How heavy must a charge −0.8 be to bind to a one-electron ion of nuclear charge 12/13?

In atomic units and in the continuum, two distinguishable particles around a fixed centre 3 have H = p₁²/2 + p₂²/(2m) − 12/(13r₁₃) − 48/(65r₂₃) + 0.8/r₁₂. Bound m*, the infimum of the masses m for which H has a level below its continuum.

Final and intermediate bounds are rounded outwards (lower ones down, upper ones up), with their coefficients rounded in the safe direction. Gaps come from the printed bounds.

1. Projection. For m ≤ 75/64 the threshold is −72/169, and states with particle 1 outside e^(−12r/13) have at least −18/169 − 1152m/4225 ≥ −72/169. With P the projector on that orbital, 1/r₁₂ ≥ P/√(r² + 1.88²), where r = r₂₃, by Cauchy–Schwarz and ⟨r₁₃²⟩ = 169/48 ≤ 1.88². So nothing binds unless particle 2 binds in −W, with rW = 0.8(12/13 − u/√(1 + u²)) and u = r/1.88. W is positive only for u < 2.4.

2. Hardy. Nothing binds if r²W ≤ 1/(8m). The slope of u²/√(1 + u²) is u(u² + 2)/(1 + u²)^(3/2), which rises until u = √2 and then stays above 1. The maximum of (12/13)u − u²/√(1 + u²) lies at or below u = 0.65, since 0.65·2.4225/1.4225^(3/2) ≥ 12/13. There it equals u²/(1 + u²)^(3/2), which increases up to √2. So it's at most 0.65²/1.4225^(3/2) ≤ 0.250, and m* ≥ 1/(8·0.8·1.88·0.250) = 125/376 ≥ 0.332.

3. Bargmann. Binding needs 2m∫rW₊dr > 1. The integral is 0.8·1.88·[(12/13)u − √(1 + u²)] between 0 and 2.4, or 1504/1625, so m* ≥ 1/(2·(1504/1625)) = 1625/3008 ≥ 0.540.

4. Glaser, Grosse, Martin and Thirring. Binding needs 6m²∫r³W₊²dr ≥ 1. Here ∫u(12/13 − u/√(1 + u²))₊²du = (313/338)·2.4² − (12/13)·(2.4·2.6 − ln(5)) − ln(2.6) ≤ 0.105, so m* ≥ 1/(0.8·1.88·√(6·0.105)) ≥ 0.837.

5. Binding at m = 1.4. The two atoms now lie at −72/169 and −8064/21125, and E is the bottom of H's spectrum. Any state's mean energy bounds E from above. Put r₁₂ = x + y, r₁₃ = x + z, r₂₃ = y + z, with volume r₁₂r₁₃r₂₃ dx dy dz. For the weight exp(−αx − βy − γz), let Π = αβγ. In units of 1/Π³, the overlap (the integral of 1) is 2(α + β + γ)(αβ + αγ + βγ) − 4Π, and the integral of 1/r₁₂ is 2α²β² + (α + β + γ)Π. By parts, ψ = e^(−F) has ⟨p²⟩ = ⟨∇²F⟩/2. Between two exponentials with exponents a, b and a′, b′ at a particle, its p² gives (a + b)(a′ + b′) − (ab′ + a′b)(1 − cos θ), with θ the angle there, and the integral of 1 − cos θ₁ is 4α²(β + γ). Take ψ = φ + χ/2, with φ = exp(2r₁₂ − 6r₁₃ − 11r₂₃) and χ = exp(r₁₂ − 10r₁₃ − 4r₂₃).
φ² has (α, β, γ) = (8, 18, 34), Π = 4896 and overlap 2·60·1028 − 4·4896 = 103776. 1/r₁₂ gives 2·144² + 293760 = 335232, 1/r₁₃ gives 2·272² + 293760 = 441728 and 1/r₂₃ gives 2·612² + 293760 = 1042848.
Then p₁² gives −2·335232 + 6·441728 = 1979904 and p₂² gives −2·335232 + 11·1042848 = 10800864. The kinetic energy is (1/2)·1979904 + (5/14)·10800864 = 33931824/7 and the net attraction is −0.8·335232 + (12/13)·441728 + (48/65)·1042848 = 11825664/13.
φχ has (α, β, γ) = (13, 12, 31), Π = 4836 and overlap 2·56·931 − 4·4836 = 84928. 1/r₁₂ gives 2·156² + 270816 = 319488, 1/r₁₃ gives 2·403² + 270816 = 595634 and 1/r₂₃ gives 2·372² + 270816 = 547584. The three 1 − cos θ give 29068, 25344 and 96100.
Then p₁² gives 36·84928 + 26·29068 = 3813176 and p₂² gives 27·84928 + 19·25344 = 2774592. The kinetic energy is (1/2)·3813176 + (5/14)·2774592 = 20282596/7 and the net attraction is −0.8·319488 + (12/13)·595634 + (48/65)·547584 = 45408696/65.
χ² has (α, β, γ) = (18, 6, 28), Π = 3024 and overlap 2·52·780 − 4·3024 = 69024. 1/r₁₂ gives 2·108² + 157248 = 180576, 1/r₁₃ gives 2·504² + 157248 = 665280 and 1/r₂₃ gives 2·168² + 157248 = 213696.
Then p₁² gives −180576 + 10·665280 = 6472224 and p₂² gives −180576 + 4·213696 = 674208. The kinetic energy is (1/2)·6472224 + (5/14)·674208 = 24338304/7 and the net attraction is −0.8·180576 + (12/13)·665280 + (48/65)·213696 = 40784256/65.
Relative to φ², the other two have the weights (408/403)³ ≈ 1.0376846 and (1/4)·(34/21)³ ≈ 1.0610085. The sums are about 265139.5 for the norm, 11543130 for the kinetic energy and 2300318 for the attraction.
Multiplying the exponents by λ gives ⟨H⟩ ≤ 43.5361λ² − 8.67587λ. At λ ≈ 0.09964, E ≤ −8.67587²/(4·43.5361) ≤ −0.43223. That is below −72/169.

Result: 0.837 ≤ m* ≤ 1.4. Relative to the mass at which the two atoms are degenerate, 25/16, the gaps are 68.4% (Hardy), 55.0% (Bargmann) and 36.0% (squared potential).

Second case. Two distinguishable particles around a fixed centre 3 have H = p₁²/2 + p₂²/(2m) − 12/(13r₁₃) − 54/(65r₂₃) + 0.9/r₁₂.

1. Projection. For m ≤ 25/27 the threshold is −72/169, and states with particle 1 outside e^(−12r/13) have at least −18/169 − 1458m/4225 ≥ −72/169. With P the projector on that orbital, 1/r₁₂ ≥ P/√(r² + 1.88²), where r = r₂₃, by Cauchy–Schwarz and ⟨r₁₃²⟩ = 169/48 ≤ 1.88². So nothing binds unless particle 2 binds in −W, with rW = 0.9(12/13 − u/√(1 + u²)) and u = r/1.88. W is positive only for u < 2.4.

2. Hardy. Nothing binds if r²W ≤ 1/(8m). The maximum of (12/13)u − u²/√(1 + u²) lies at or below u = 0.65, since 0.65·2.4225/1.4225^(3/2) ≥ 12/13. There it equals u²/(1 + u²)^(3/2), which increases up to √2. So it's at most 0.65²/1.4225^(3/2) ≤ 0.250, and m* ≥ 1/(8·0.9·1.88·0.250) = 125/423 ≥ 0.295.

3. Bargmann. Binding needs 2m∫rW₊dr > 1. The integral is 0.9·1.88·[(12/13)u − √(1 + u²)] between 0 and 2.4, or 1692/1625, so m* ≥ 1/(2·(1692/1625)) = 1625/3384 ≥ 0.480.

4. Glaser, Grosse, Martin and Thirring. Binding needs 6m²∫r³W₊²dr ≥ 1. Here ∫u(12/13 − u/√(1 + u²))₊²du = (313/338)·2.4² − (12/13)·(2.4·2.6 − ln(5)) − ln(2.6) ≤ 0.105, so m* ≥ 1/(0.9·1.88·√(6·0.105)) ≥ 0.744.

5. Binding at m = 1.2. The two atoms now lie at −72/169 and −8748/21125, and E is the bottom of H's spectrum. Take ψ = φ + 0.8χ, with φ = exp(r₁₂ − 3r₁₃ − 7r₂₃) and χ = exp(r₁₂ − 7r₁₃ − 3r₂₃).
φ² has (α, β, γ) = (4, 12, 20), Π = 960 and overlap 2·36·368 − 4·960 = 22656. 1/r₁₂ gives 2·48² + 34560 = 39168, 1/r₁₃ gives 2·80² + 34560 = 47360 and 1/r₂₃ gives 2·240² + 34560 = 149760.
Then p₁² gives −39168 + 3·47360 = 102912 and p₂² gives −39168 + 7·149760 = 1009152. The kinetic energy is (1/2)·102912 + (5/12)·1009152 = 471936 and the net attraction is −0.9·39168 + (12/13)·47360 + (54/65)·149760 = 8637312/65.
φχ has (α, β, γ) = (8, 8, 20), Π = 1280 and overlap 2·36·384 − 4·1280 = 22528. 1/r₁₂ gives 2·64² + 46080 = 54272, 1/r₁₃ gives 2·160² + 46080 = 97280 and 1/r₂₃ gives 2·160² + 46080 = 97280. The three 1 − cos θ give 7168, 7168 and 25600.
Then p₁² gives 12·22528 + 10·7168 = 342016 and p₂² gives 12·22528 + 10·7168 = 342016. The kinetic energy is (1/2)·342016 + (5/12)·342016 = 940544/3 and the net attraction is −0.9·54272 + (12/13)·97280 + (54/65)·97280 = 7915008/65.
χ² has (α, β, γ) = (12, 4, 20), Π = 960 and overlap 2·36·368 − 4·960 = 22656. 1/r₁₂ gives 2·48² + 34560 = 39168, 1/r₁₃ gives 2·240² + 34560 = 149760 and 1/r₂₃ gives 2·80² + 34560 = 47360.
Then p₁² gives −39168 + 7·149760 = 1009152 and p₂² gives −39168 + 3·47360 = 102912. The kinetic energy is (1/2)·1009152 + (5/12)·102912 = 547456 and the net attraction is −0.9·39168 + (12/13)·149760 + (54/65)·47360 = 9251712/65.
Relative to φ², the other two have the weights 1.6·(3/4)³ = 0.675 and 0.64·1³ = 0.64. The sums are about 52362.24 for the norm, 1033930 for the kinetic energy and 306169.8 for the attraction.
Multiplying the exponents by λ gives ⟨H⟩ ≤ 19.7458λ² − 5.84714λ. At λ ≈ 0.1481, E ≤ −5.84714²/(4·19.7458) ≤ −0.43286. That is below −72/169.

Result: 0.744 ≤ m* ≤ 1.2. Relative to the mass at which the two atoms are degenerate, 100/81, the gaps are 73.3% (Hardy), 58.3% (Bargmann) and 36.9% (squared potential).